# Superexchange as a rigorous lower bound: the π and unpaired electrons of the radical [CH2]C1=NOC1 with its H6–C1–C2–N dihedral at 120°

The radical C₃H₄NO (SMILES [CH2]C1=NOC1, with its heavy atoms numbered from the left), turned about its C1–C2 bond so that the dihedral H6–C1–C2–N is 120° (from 180°). Bond lengths in Å: C2–N 1.36. We keep 5 electrons in 4 atom-centred combinations of ROHF/6-31G* orbitals of the doublet, and freeze the other 32. They are 1 = p(C1), 2 = p(C2), 3 = p(N), 4 = p(O). Only the Coulomb integrals (pp|qq) are kept, and the mean field of the others is included in h.

H = Σ h_pq E_pq + ½ Σ (pq|rs) (E_pq E_rs − δ_qr E_ps), where E_pq = a†_p↑ a_q↑ + a†_p↓ a_q↓. It is defined by these rounded integrals, in units of 10 millihartree, with h_pq = h_qp and (pq|rs) = (qp|rs) = (rs|pq). Any others are zero.
h11 = −127, h22 = −155, h33 = −177, h44 = −205, h12 = −8, h13 = 2, h23 = −16, h34 = −12
(11|11) = 54, (11|22) = 32, (11|33) = 22, (11|44) = 16, (22|22) = 62, (22|33) = 35, (22|44) = 25, (33|33) = 70, (33|44) = 34, (44|44) = 79

Proved bounds are rounded outwards, and the gaps between them come from the printed numbers. Means, estimates and other approximate numbers below are rounded one at a time, so a list of them can miss its exact total in the last digit, and one that shows as zero may just be small. The bounds and gains that are used to compare choices come from unrounded coefficients, so a proof with rounded ones can differ from them. Choices that are combined are tuned again together, so their gains do not simply add.

The aim is to bound the lowest energy E of 5 electrons from below, starting from the limit of weak hopping. Write n_p = E_pp, T_pq = E_pq + E_qp and S_p for the spin in orbital p, with numbers in place of subscripts, as in T12.

## Charges, spins and hops

H = D − 8 T12 + 2 T13 − 16 T23 − 12 T34,
where D depends only on the occupations. It is Σ h_pp n_p, plus (pp|pp) for each doubly occupied orbital, plus (pp|qq) n_p n_q for each p < q.

Writing the occupations of orbitals 1 to 4 in a row, D is lowest for 1112, where it is −551. If the hops t T_pq between two singly occupied orbitals lead to occupations that are higher by Δ and Δ′, second-order perturbation theory lowers their singlet by J ≈ 2t²/Δ + 2t²/Δ′. That is Anderson's superexchange, which is an estimate and not a bound.

| hop | t | rise in D | estimated J |
| --- | --- | --- | --- |
| T12 | −8 | 19 (to 2012), 33 (to 0212) | 10.62 |
| T13 | 2 | 43 (to 2102), 37 (to 0122) | 0.40 |
| T23 | −16 | 41 (to 1202), 21 (to 1022) | 36.87 |
| T34 | −12 | 35 (to 1121) | none |

## A trial state

H is small enough to diagonalize numerically, so we use the ground state to choose the total spin and up to six ways to pair the spins. Start from a spin state Φ with the occupations 1112, creating the electrons in the order of their orbitals. A bracket [pq] means that the spins of p and q are ↑↓ − ↓↑, and any other lone spin is up. Then mix in the hops, with amplitudes that are tuned between 0 and twice the estimate −t/Δ, and rounded:
Φ = 5[23] − [12]
X = 0.26 E12 + 0.22 E21 − 0.11 E31 + 0.39 E23 + 0.51 E32 + 0.35 E34
ψ = (1 + X + X²/2) Φ
Summing exactly over its determinants gives, for the main couplings and hops,
⟨S1·S2⟩ ≈ −0.10, ⟨S2·S3⟩ ≈ −0.47
⟨T12⟩ ≈ 0.52, ⟨T23⟩ ≈ 1.66, ⟨T34⟩ ≈ 0.44
The hops contribute −36.07 to its energy and the rest of H −540.20, both rounded up, so E ≤ −576.27.

## Completing the square on each hop

When orbitals p and q hold two electrons, T_pq connects only their singlet |s⟩ to |20⟩ and |02⟩, each with the amplitude √2. For any α, α′ > 0 take the vectors x = α|20⟩ + √2 t|s⟩ and y = α′|02⟩ + √2 t|s⟩. The nonnegative operator xx†/α + yy†/α′ is then that part of t T_pq, plus α|20⟩⟨20| + α′|02⟩⟨02| + J|s⟩⟨s|. When they hold one or three electrons, T_pq has the eigenvalues ±1, so t T_pq + |t| ≥ 0. Altogether,
t T_pq ≥ −F(n_p, n_q) − J |s⟩⟨s|, with J = 2t²/α + 2t²/α′,
where F(2, 0) = α, F(0, 2) = α′, F = |t| when n_p + n_q is odd, and F = 0 otherwise. On singly occupied orbitals |s⟩⟨s| = ¼ − S_p·S_q.

A larger α gives a smaller J, but it is taken from the energy of the ionic occupations, which mustn't sink below the rest. So α can be about Δ, less |t| for each other hop that the transfer leaves with an odd number of electrons, plus the spin energy that the transfer destroys. Occupations with two transfers limit the sum of two α, and at a fixed sum, Σ t²/α is least with each α in proportion to |t|. These values were tuned numerically, and each J is rounded up. To allow for rounding, the tuning for a proof keeps 1.5 millihartree to spare on all the occupations but those of Φ.

| hop | Σ of the sizes of the other hops at its ends | α | α′ | J |
| --- | --- | --- | --- | --- |
| T12 | 18 | 15 | 40 | 11.74 |
| T13 | 36 | 44 | 39 | 0.39 |
| T23 | 22 | 56 | 42 | 21.34 |
| T34 | 18 | 141 | 6.2 | 48.5 |

A hop that has an odd number of electrons in 1112 itself would lose a whole |t| there. But its two values of F need only have a product of at least t², so move most of the cost to the other side:
T34: F(2, 1) = 23 and F(1, 2) = 6.27

Now H is at least D − Σ F plus spin terms. These are −J/4 for each hop whose orbitals are both singly occupied, and the Heisenberg model
11.74 S1·S2 + 0.39 S1·S3 + 21.34 S2·S3 + 48.5 S3·S4

## Bounding the spins

In 1112 only orbitals 1, 2 and 3 have spins, so concentrate on the couplings among those, and bound each of the others by itself. Each S_p·S_q lies between −¾ and ¼, which gives about −25.10. But a spin can't satisfy all its couplings at once, so split the model into clusters and bound each whole. Three spins with the couplings a, b and c have their lowest doublet at −(a + b + c)/4 − ½ √(a² + b² + c² − ab − bc − ca), because adding (a + b + c)/4 leaves an operator whose square is constant on doublets.

- 11.74 S1·S2 + 0.39 S1·S3 + 21.34 S2·S3 has a, b, c = 11.74, 0.39, 21.34, so the lowest doublet is near −17.45 and the state with all spins up near 8.37. It is at least −17.45.

With −J/4 for each hop between lone spins, summed and rounded down, the spin terms in 1112 are at least −17.45 − 8.37 = −25.82.

## Checking the occupations

An empty or doubly occupied orbital has no spin, so it drops out of its clusters, and what is left of each is bounded in the same way, rounding down. What remains is a classical problem: to find the lowest total among the 16 ways to occupy the orbitals. The closest contenders are these.

| occupations | D − D(1112) | Σ F | spin terms, at least | total |
| --- | --- | --- | --- | --- |
| 1112 | 0 | 6.27 | −25.82 | −32.09 |
| 1022 | 21 | 52 | 0 | −31 |
| 0212 | 33 | 64.27 | 0 | −31.27 |
| 1202 | 41 | 72.2 | 0 | −31.2 |
| 2102 | 43 | 74.2 | 0 | −31.2 |
| 2111 | 48 | 10 | −69.85 | −31.85 |
| 2021 | 50 | 80 | 0 | −30 |
| 0221 | 72 | 102 | 0 | −30 |
| 2120 | 134 | 165 | 0 | −31 |

The other 7 have totals of at least −26. Hence E ≥ −551 − 32.09 = −583.09.

The lower bound is at most 6.82 below the upper bound. Evaluating each nonnegative part in ψ shows where that slack lies.

| part | slack |
| --- | --- |
| the squares for T12 | 2.23 |
| the squares for T13 | 1.31 |
| the squares for T23 | 0.34 |
| the squares for T34 | 1.24 |
| the bounds on the spin terms | 0.49 |
| occupations whose total isn't the lowest | 1.21 |

## Letting α depend on the other orbitals

A transfer can cost much less once other electrons have moved, and a single α has to respect the cheapest case. The least rise in D for each of the main hops between lone spins, first from 1112 and then from any occupations with one electron at each of its ends, is: T12, 19 and 15; T13, 37 and 22; T23, 21 and 2.

The other orbitals' occupations commute with T_pq, so its squares may depend on them. When they differ from those in 1112, use other values β and β′ in place of α and α′. The singlet then costs 2t²/β + 2t²/β′, and any excess over J, rounded up, becomes F(1, 1).

With everything optimized again and nothing rounded, the bound would be about −582.57 without any β. From there, using β for one hop would gain (computed, not proved): T12, 1.92; T13, 0.00; T23, 2.18. Doing it for all of these would gain 2.49. A hop can help with others though not alone, so start from all of them, and leave out each in turn, smallest gain first, if nine tenths of that total remains. Do it for T12 and T23.

| hop | α | α′ | J | β, β′ and F(1, 1) |
| --- | --- | --- | --- | --- |
| T12 | 26 | 40 | 8.13 | 18, 49, 1.6 |
| T13 | 23 | 14 | 0.92 | none |
| T23 | 52 | 40 | 22.65 | 101, 23, 4.69 |
| T34 | 139 | 7.4 | 41 | none |

T34: F(2, 1) = 36 and F(1, 2) = 4

The clusters become
- 8.13 S1·S2 + 0.92 S1·S3 + 22.65 S2·S3 has a, b, c = 8.13, 0.92, 22.65, so the lowest doublet is near −17.51 and the state with all spins up near 7.93. It is at least −17.52.

With −J/4 for each hop between lone spins, summed and rounded down, the spin terms in 1112 are at least −17.52 − 7.93 = −25.45.

| occupations | D − D(1112) | Σ F | spin terms, at least | total |
| --- | --- | --- | --- | --- |
| 1112 | 0 | 4 | −25.45 | −29.45 |
| 2012 | 19 | 48 | 0 | −29 |
| 1022 | 21 | 50 | 0 | −29 |
| 0212 | 33 | 62 | 0 | −29 |
| 1121 | 35 | 55.6 | −8.14 | −28.74 |
| 1202 | 41 | 69.4 | 0 | −28.4 |
| 2111 | 48 | 14.69 | −63.66 | −30.35 |
| 2021 | 50 | 77 | 0 | −27 |
| 2201 | 108 | 136 | 0 | −28 |
| 2120 | 134 | 163 | 0 | −29 |

The other 6 have totals of at least −27. Hence E ≥ −551 − 30.35 = −581.35.

The lower bound is at most 5.08 below the upper bound. Evaluating each nonnegative part in ψ shows where that slack lies.

| part | slack |
| --- | --- |
| the squares for T12 | 1.53 |
| the squares for T13 | 0.96 |
| the squares for T23 | 0.44 |
| the squares for T34 | 0.26 |
| the bounds on the spin terms | 0.21 |
| occupations whose total isn't the lowest | 1.67 |
| rounding of the total and of the rows above | 0.01 |

## Result

So −581.35 ≤ E ≤ −576.27 is proved for this Hamiltonian. The window is 5.08 wide (about 51 millihartree). Diagonalizing in floating point gives E ≈ −576.46, which isn't part of the proof.

# The same method for 4 electrons in 6 orbitals of CaN⁺ at 4.55 Å

CaN⁺, with its nuclei 4.55 Å apart along z. We keep 4 electrons in 6 atom-centred combinations of ROHF/def2-TZVP orbitals of the triplet, and freeze the other 22. They are 1 = s(Ca), 2 = p(N→Ca), 3 = px(N), 4 = py(N), 5 = px(Ca), 6 = py(Ca). Only the Coulomb integrals (pp|qq) and the larger exchange integrals (pq|pq) are kept, and the mean field of the others is included in h.

H = Σ h_pq E_pq + ½ Σ (pq|rs) (E_pq E_rs − δ_qr E_ps), where E_pq = a†_p↑ a_q↑ + a†_p↓ a_q↓. It is defined by these rounded integrals, in units of 10 millihartree, with h_pq = h_qp and (pq|rs) = (qp|rs) = (rs|pq). Any others are zero.
h11 = −82, h22 = −197, h33 = −203, h44 = −203, h55 = −63, h66 = −63, h12 = −2, h35 = −1, h46 = −1
(11|11) = 23, (11|22) = 15, (11|33) = 14, (11|44) = 14, (11|55) = 20, (11|66) = 20, (22|22) = 66, (22|33) = 62, (22|44) = 62, (22|55) = 11, (22|66) = 11, (33|33) = 71, (33|44) = 64, (33|55) = 11, (33|66) = 11, (44|44) = 71, (44|55) = 11, (44|66) = 11, (55|55) = 20, (55|66) = 18, (66|66) = 20
(15|15) = 4, (16|16) = 4, (23|23) = 3, (24|24) = 3, (34|34) = 4

The aim is to bound the lowest energy E of 4 electrons from below, starting from the limit of weak hopping.

## Charges, spins and hops

An exchange integral K = (pq|pq) contributes −2K S_p·S_q − ½ K n_p n_q, and also moves a pair between the occupations (n_p, n_q) = (2, 0) and (0, 2) with the amplitude K. Adding K to the energy of each of those two makes that pair hopping a square. Dropping these squares leaves
H ≥ D − 2 T12 − T35 − T46 − 8 S1·S5 − 8 S1·S6 − 6 S2·S3 − 6 S2·S4 − 8 S3·S4,
where D depends only on the occupations. It is Σ h_pp n_p, plus (pp|pp) for each doubly occupied orbital, plus ((pp|qq) − ½ K) n_p n_q for each p < q, less K where they hold (2, 0) or (0, 2).

Writing the occupations of orbitals 1 to 6 in a row, D is lowest for 111100, where it is −459.

| hop | t | rise in D | estimated J |
| --- | --- | --- | --- |
| T12 | −2 | 22 (to 201100), 29 (to 021100) | 0.64 |
| T35 | −1 | 43.5 (to 110110) | none |
| T46 | −1 | 43.5 (to 111001) | none |

## A trial state

H is small enough to diagonalize numerically, so we use the ground state to choose the total spin and up to six ways to pair the spins. Start from a spin state Φ with the occupations 111100, creating the electrons in the order of their orbitals. A bracket [pq] means that the spins of p and q are ↑↓ − ↓↑, and any other lone spin is up. Then mix in the hops, with amplitudes that are tuned between 0 and twice the estimate −t/Δ, and rounded:
Φ = 10[12] + 9[13] + 9[14]
X = 0.06 E12 + 0.06 E21 + 0.02 E53 + 0.02 E64
ψ = (1 + X + X²/2) Φ
Summing exactly over its determinants gives, for the main couplings and hops,
⟨S2·S3⟩ ≈ 0.25, ⟨S2·S4⟩ ≈ 0.25, ⟨S3·S4⟩ ≈ 0.25
⟨T12⟩ ≈ 0.33, ⟨T35⟩ ≈ 0.04, ⟨T46⟩ ≈ 0.04
The hops contribute −0.7339 to its energy and the rest of H −463.6362, both rounded up, so E ≤ −464.37.

## Completing the square on each hop

These values were tuned numerically, and each J is rounded up.

| hop | Σ of the sizes of the other hops at its ends | α | α′ | J |
| --- | --- | --- | --- | --- |
| T12 | 0 | 25 | 13 | 0.94 |
| T35 | 0 | 1.4 | 1.4 | 2.86 |
| T46 | 0 | 1.4 | 1.4 | 2.86 |

A hop that has an odd number of electrons in 111100 itself would lose a whole |t| there. But its two values of F need only have a product of at least t², so move most of the cost to the other side:
T35: F(0, 1) = 8.1 and F(1, 0) = 0.13
T46: F(0, 1) = 8.1 and F(1, 0) = 0.13

Now H is at least D − Σ F plus spin terms. These are −J/4 for each hop whose orbitals are both singly occupied, and the Heisenberg model
0.94 S1·S2 − 8 S1·S5 − 8 S1·S6 − 6 S2·S3 − 6 S2·S4 − 8 S3·S4 + 2.86 S3·S5 + 2.86 S4·S6

## Bounding the spins

In 111100 only orbitals 1, 2, 3 and 4 have spins, so concentrate on the couplings among those, and bound each of the others by itself. Each S_p·S_q lies between −¾ and ¼, which gives about −5.71. But a spin can't satisfy all its couplings at once, so split the model into clusters and bound each whole. The formula for three spins also gives the lowest singlet of four spins, with a, b, c = J12 + J34, J13 + J24, J14 + J23 in terms of their couplings. Every level of four spins that isn't a singlet appears among the four states with one spin down.

- 0.94 S1·S2 − 6 S2·S3 − 6 S2·S4 − 8 S3·S4 has a, b, c = −7.06, −6, −6, so the lowest singlet is near 4.23, the lowest state with one spin down near −5.41 and the state with all spins up near −4.77. It is at least −5.42.

With −J/4 for each hop between lone spins, summed and rounded down, the spin terms in 111100 are at least −5.42 − 0.24 = −5.66.

## Checking the occupations

What remains is a classical problem: to find the lowest total among the 90 ways to occupy the orbitals. The closest contenders are these.

| occupations | D − D(111100) | Σ F | spin terms, at least | total |
| --- | --- | --- | --- | --- |
| 111100 | 0 | 0.26 | −5.66 | −5.92 |
| 021001 and one more with the same numbers | 16 | 21.23 | 0 | −5.23 |
| 201100 | 22 | 25.26 | −2 | −5.26 |
| 202000 and one more with the same numbers | 24 | 26.4 | 0 | −2.4 |

The other 84 have totals of at least −1.53. Hence E ≥ −459 − 5.92 = −464.92.

The lower bound is at most 0.55 below the upper bound.

| part | slack |
| --- | --- |
| the squares for T12 | 0.18 |
| the squares for T35 | 0.09 |
| the squares for T46 | 0.09 |
| the squares for pair hopping | 0.04 |
| the bounds on the spin terms | 0.02 |
| occupations whose total isn't the lowest | 0.13 |

## Letting α depend on the other orbitals

The least rise in D for each of the main hops between lone spins, first from 111100 and then from any occupations with one electron at each of its ends, is: T12, 22 and −88.

The other orbitals' occupations commute with T_pq, so its squares may depend on them. When they differ from those in 111100, use other values β and β′ in place of α and α′.

With everything optimized again and nothing rounded, the bound would be about −464.87 without any β. From there, using β for one hop would gain (computed, not proved): T12, 0.37. Do it for T12.

| hop | α | α′ | J | β, β′ and F(1, 1) |
| --- | --- | --- | --- | --- |
| T12 | 25 | 32 | 0.57 | 3.9, 4, 3.49 |
| T35 | 0.29 | 3.8 | 7.43 | none |
| T46 | 0.29 | 3.8 | 7.43 | none |

T35: F(0, 1) = 17 and F(1, 0) = 0.06
T46: F(0, 1) = 17 and F(1, 0) = 0.06

The clusters become
- 0.57 S1·S2 − 6 S2·S3 − 6 S2·S4 − 8 S3·S4 has a, b, c = −7.43, −6, −6, so the lowest singlet is near 4.14, the lowest state with one spin down near −5.25 and the state with all spins up near −4.86. It is at least −5.25.

With −J/4 for each hop between lone spins, summed and rounded down, the spin terms in 111100 are at least −5.25 − 0.15 = −5.4.

| occupations | D − D(111100) | Σ F | spin terms, at least | total |
| --- | --- | --- | --- | --- |
| 111100 | 0 | 0.12 | −5.4 | −5.52 |
| 011110 and one more with the same numbers | 9 | 2.06 | −12.44 | −5.5 |
| 012001 and one more with the same numbers | 14 | 19.29 | 0 | −5.29 |
| 021001 and one more with the same numbers | 16 | 21.06 | 0 | −5.06 |
| 201100 | 22 | 25.12 | −2 | −5.12 |
| 021100 | 29 | 32.12 | −2 | −5.12 |

The other 81 have totals of at least −0.35. Hence E ≥ −459 − 5.52 = −464.52.

The lower bound is at most 0.15 below the upper bound.

| part | slack |
| --- | --- |
| the squares for T12 | 0.02 |
| the squares for T35 | 0.03 |
| the squares for T46 | 0.03 |
| the squares for pair hopping | 0.04 |
| the bounds on the spin terms | 0.02 |
| occupations whose total isn't the lowest | 0.02 |
| rounding of the total and of the rows above | −0.01 |

## Result

So −464.52 ≤ E ≤ −464.37 is proved for this Hamiltonian. The window is 0.15 wide (about 1.5 millihartree). Diagonalizing in floating point gives E ≈ −464.37, which isn't part of the proof.

# The same method for two S–S σ bonds of S₃ as a flat ring with equal angles and spacing 3.00 Å

S₃, as a flat ring with equal angles and spacing 3.00 Å. We keep 4 electrons in 4 atom-centred combinations of RHF/cc-pVDZ orbitals, and freeze the other 44. They are 1 = p(S1→S3), 2 = p(S3→S1), 3 = p(S2→S3), 4 = p(S3→S2). Only the Coulomb integrals (pp|qq) and the larger exchange integrals (pq|pq) are kept, and the mean field of the others is included in h.

H = Σ h_pq E_pq + ½ Σ (pq|rs) (E_pq E_rs − δ_qr E_ps), where E_pq = a†_p↑ a_q↑ + a†_p↓ a_q↓. It is defined by these rounded integrals, in units of 10 millihartree, with h_pq = h_qp and (pq|rs) = (qp|rs) = (rs|pq). Any others are zero.
h11 = −107, h22 = −128, h33 = −107, h44 = −128, h12 = −6, h13 = −2, h14 = −2, h23 = −2, h34 = −6
(11|11) = 48, (11|22) = 21, (11|33) = 18, (11|44) = 19, (22|22) = 48, (22|33) = 19, (22|44) = 42, (33|33) = 48, (33|44) = 21, (44|44) = 48
(24|24) = 3

The aim is to bound the lowest energy E of 4 electrons from below, starting from the limit of weak hopping.

## Charges, spins and hops

An exchange integral K = (pq|pq) contributes −2K S_p·S_q − ½ K n_p n_q, and also moves a pair between the occupations (n_p, n_q) = (2, 0) and (0, 2) with the amplitude K. Adding K to the energy of each of those two makes that pair hopping a square. Dropping these squares leaves
H ≥ D − 6 T12 − 2 T13 − 2 T14 − 2 T23 − 6 T34 − 6 S2·S4,
where D depends only on the occupations. It is Σ h_pp n_p, plus (pp|pp) for each doubly occupied orbital, plus ((pp|qq) − ½ K) n_p n_q for each p < q, less K where they hold (2, 0) or (0, 2).

Writing the occupations of orbitals 1 to 4 in a row, D is lowest for 1111, where it is −331.5.

| hop | t | rise in D | estimated J |
| --- | --- | --- | --- |
| T12 | −6 | 25.5 (to 2011), 28.5 (to 0211) | 5.35 |
| T13 | −2 | 30 (to 2101), 30 (to 0121) | 0.53 |
| T14 | −2 | 27.5 (to 2110), 30.5 (to 0112) | 0.55 |
| T23 | −2 | 30.5 (to 1201), 27.5 (to 1021) | 0.55 |
| T34 | −6 | 25.5 (to 1120), 28.5 (to 1102) | 5.35 |

## A trial state

H is small enough to diagonalize numerically, so we use the ground state to choose the total spin and up to six ways to pair the spins. Start from a spin state Φ with the occupations 1111, creating the electrons in the order of their orbitals. A bracket [pq] means that the spins of p and q are ↑↓ − ↓↑. Then mix in the hops, with amplitudes that are tuned between 0 and twice the estimate −t/Δ, and rounded:
Φ = 10[12][34] − 3[13][24]
X = 0.22 E12 + 0.21 E21 + 0.04 E13 + 0.04 E31 + 0.08 E14 + 0.04 E41 + 0.04 E23 + 0.08 E32 + 0.22 E34 + 0.21 E43
ψ = (1 + X + X²/2) Φ
Summing exactly over its determinants gives, for the main couplings and hops,
⟨S1·S2⟩ ≈ −0.61, ⟨S2·S4⟩ ≈ 0.14, ⟨S3·S4⟩ ≈ −0.61
⟨T12⟩ ≈ 1.22, ⟨T13⟩ ≈ 0.06, ⟨T14⟩ ≈ 0.15, ⟨T23⟩ ≈ 0.15, ⟨T34⟩ ≈ 1.22
The hops contribute −15.3298 to its energy and the rest of H −326.0205, both rounded up, so E ≤ −341.35.

## Completing the square on each hop

These values were tuned numerically, and each J is rounded up.

| hop | Σ of the sizes of the other hops at its ends | α | α′ | J |
| --- | --- | --- | --- | --- |
| T12 | 6 | 20 | 20 | 7.2 |
| T13 | 16 | 4.3 | 4.3 | 3.73 |
| T14 | 14 | 22 | 25 | 0.69 |
| T23 | 14 | 25 | 22 | 0.69 |
| T34 | 6 | 20 | 20 | 7.2 |

Now H is at least D − Σ F plus spin terms. These are −J/4 for each hop whose orbitals are both singly occupied, and the Heisenberg model
7.2 S1·S2 + 3.73 S1·S3 + 0.69 S1·S4 + 0.69 S2·S3 − 6 S2·S4 + 7.2 S3·S4

## Bounding the spins

Each S_p·S_q lies between −¾ and ¼, which gives about −16.13. But a spin can't satisfy all its couplings at once, so split the model into clusters and bound each whole.

- 7.2 S1·S2 + 3.73 S1·S3 + 0.69 S1·S4 + 0.69 S2·S3 − 6 S2·S4 + 7.2 S3·S4 has a, b, c = 14.4, −2.27, 1.38, so the lowest singlet is near −10.97, the lowest state with one spin down near −5.29 and the state with all spins up near 3.38. It is at least −10.97.

With −J/4 for each hop between lone spins, summed and rounded down, the spin terms in 1111 are at least −10.97 − 4.88 = −15.85.

## Checking the occupations

What remains is a classical problem: to find the lowest total among the 19 ways to occupy the orbitals. The closest contenders are these.

| occupations | D − D(1111) | Σ F | spin terms, at least | total |
| --- | --- | --- | --- | --- |
| 1111 | 0 | 0 | −15.85 | −15.85 |
| 1210 and one more with the same numbers | 4.5 | 16 | −3.74 | −15.24 |
| 2002 and one more with the same numbers | 30.5 | 44.3 | 0 | −13.8 |
| 2200 and one more with the same numbers | 38.5 | 51.3 | 0 | −12.8 |
| 2020 | 71.5 | 84 | 0 | −12.5 |
| 0202 | 77.5 | 90 | 0 | −12.5 |

The other 10 have totals of at least −9.2. Hence E ≥ −331.5 − 15.85 = −347.35.

The lower bound is at most 6.00 below the upper bound.

| part | slack |
| --- | --- |
| the squares for T12 | 0.95 |
| the squares for T13 | 0.52 |
| the squares for T14 | 0.66 |
| the squares for T23 | 0.66 |
| the squares for T34 | 0.95 |
| the squares for pair hopping | 0.02 |
| the bounds on the spin terms | 0.28 |
| occupations whose total isn't the lowest | 1.96 |

## Letting α depend on the other orbitals

The least rise in D for each of the main hops between lone spins, first from 1111 and then from any occupations with one electron at each of its ends, is: T12, 25.5 and 2; T13, 30 and 26; T14, 27.5 and 8; T23, 27.5 and 8; T34, 25.5 and 2.

The other orbitals' occupations commute with T_pq, so its squares may depend on them. When they differ from those in 1111, use other values β and β′ in place of α and α′.

With everything optimized again and nothing rounded, the bound would be about −346.80 without any β. From there, using β for one hop would gain (computed, not proved): T12, 2.17; T13, 0.26; T14, 0.06; T23, 0.06; T34, 2.17. Doing it for all of these would gain 2.49. A hop can help with others though not alone, so start from all of them, and leave out each in turn, smallest gain first, if nine tenths of that total remains. Do it for T12 and T34.

| hop | α | α′ | J | β, β′ and F(1, 1) |
| --- | --- | --- | --- | --- |
| T12 | 23 | 26 | 5.9 | 15, 15, 3.7 |
| T13 | 11 | 11 | 1.46 | none |
| T14 | 19 | 19 | 0.85 | none |
| T23 | 19 | 19 | 0.85 | none |
| T34 | 23 | 26 | 5.9 | 15, 15, 3.7 |

The clusters become
- 5.9 S1·S2 + 1.46 S1·S3 + 0.85 S1·S4 + 0.85 S2·S3 − 6 S2·S4 + 5.9 S3·S4 has a, b, c = 11.8, −4.54, 1.7, so the lowest singlet is near −9.38, the lowest state with one spin down near −4.51 and the state with all spins up near 2.24. It is at least −9.39.

With −J/4 for each hop between lone spins, summed and rounded down, the spin terms in 1111 are at least −9.39 − 3.74 = −13.13.

| occupations | D − D(1111) | Σ F | spin terms, at least | total |
| --- | --- | --- | --- | --- |
| 1111 | 0 | 0 | −13.13 | −13.13 |
| 1210 and one more with the same numbers | 4.5 | 16 | −1.47 | −12.97 |
| 2011 and one more with the same numbers | 25.5 | 32.7 | −5.91 | −13.11 |
| 1102 and one more with the same numbers | 28.5 | 35.7 | −5.91 | −13.11 |
| 2002 and one more with the same numbers | 30.5 | 41 | 0 | −10.5 |
| 2200 and one more with the same numbers | 38.5 | 49 | 0 | −10.5 |

The other 8 have totals of at least −6.36. Hence E ≥ −331.5 − 13.13 = −344.63.

The lower bound is at most 3.28 below the upper bound.

| part | slack |
| --- | --- |
| the squares for T12 | 0.57 |
| the squares for T13 | 0.46 |
| the squares for T14 | 0.67 |
| the squares for T23 | 0.67 |
| the squares for T34 | 0.57 |
| the squares for pair hopping | 0.02 |
| the bounds on the spin terms | 0.06 |
| occupations whose total isn't the lowest | 0.26 |

## Result

So −344.63 ≤ E ≤ −341.35 is proved for this Hamiltonian. The window is 3.28 wide (about 33 millihartree). Diagonalizing in floating point gives E ≈ −341.50, which isn't part of the proof.